Smearing bounds for an electron gas

Point charges Z fill space on a rigid background of charge density −3/(4πr_s³), with Coulomb forces, in Hartree units. We bound the ground-state energy per particle, ε, at r_s = 1, 3, 15 and 150.

Species | Fixed share | Z | Mass | Statistics
A | 1 | 1 | 1 | Fermi, four flavours

Bounds are rounded outwards (lower ones down, upper ones up) unless marked "about". Gaps come from the printed numbers.

Following Lieb and Narnhofer, smear each charge over a radius R, with a share Q(y) of it within yR. By Newton's theorem that lowers the repulsion, and with the self-energies Z²α/R added the electrostatic energy is positive. Here α = (1 + ∫₀¹Q²/y² dy)/2. The background costs ZβR²/(2r_s³) more, with β = ∫₀¹y² dQ. The best R = r_s∛(Zα/β) bounds the potential energy by −cZ^(5/3)/r_s, where c = (3/2)∛(α²β).

(a) The density ∝ (1 + 3y²)(1 − y³)/y² has Q = (4/5)y + (4/5)y³ − (1/5)y⁴ − (2/5)y⁶, so Q²/y² = 16/25 + (32/25)y² − (8/25)y³ + (16/25)y⁴ − (24/25)y⁵ + (1/25)y⁶ − (16/25)y⁷ + (4/25)y⁸ + (4/25)y¹⁰. Then 2α = 1 + 16/25 + 32/75 − 2/25 + 16/125 − 4/25 + 1/175 − 2/25 + 4/225 + 4/275 = 165688/86625, and β = 4/15 + 12/25 − 2/15 − 3/10 = 47/150. So ∛(α/β) = 1.451 and c ≤ 0.9890.

(b) The density ∝ (1 − y²)/y has Q = 2y² − y⁴, so Q²/y² = 4y² − 4y⁴ + y⁶. Then 2α = 1 + 4/3 − 4/5 + 1/7 = 176/105, and β = 1 − 2/3 = 1/3. So ∛(α/β) = 1.360 and c ≤ 0.9246.

(c) The density ∝ (1 + 5y²)(1 − y³)/y has Q = (70/117)y² + (175/117)y⁴ − (28/117)y⁵ − (100/117)y⁷, so Q²/y² = (4900/13689)y² + (24500/13689)y⁴ − (3920/13689)y⁵ + (30625/13689)y⁶ − (23800/13689)y⁷ + (784/13689)y⁸ − (35000/13689)y⁹ + (5600/13689)y¹⁰ + (10000/13689)y¹². Then 2α = 1 + 4900/41067 + 4900/13689 − 1960/41067 + 4375/13689 − 2975/13689 + 784/123201 − 3500/13689 + 5600/150579 + 10000/177957 = 24239915/17617743, and β = 35/117 + 350/351 − 20/117 − 700/1053 = 485/1053. So ∛(α/β) = 1.143 and c ≤ 0.9028.

The uniform ball has α = β = 3/5 and c = 9/10, the best of these. Ideal Fermi seas bound the kinetic energy by about 0.69608/r_s². From above, fermions take the best of a Fermi sea, a polarized one and a polarized determinant of Gaussians on a bcc lattice.

r_s | 1 | 3 | 15 | 150
ε ≥, (a) | −0.2930 | −0.2524 | −0.06284 | −0.006563
ε ≥, (b) | −0.2286 | −0.2309 | −0.05855 | −0.006134
ε ≥, (c) | −0.2068 | −0.2236 | −0.05710 | −0.005988
ε ≥, uniform balls | −0.2040 | −0.2227 | −0.05691 | −0.005970
ε ≤ | 0.3325 (sea) | −0.0438 (sea) | −0.03405 (crystal) | −0.005154 (crystal)
best gap/(0.9/r_s) | 60% | 60% | 38% | 14%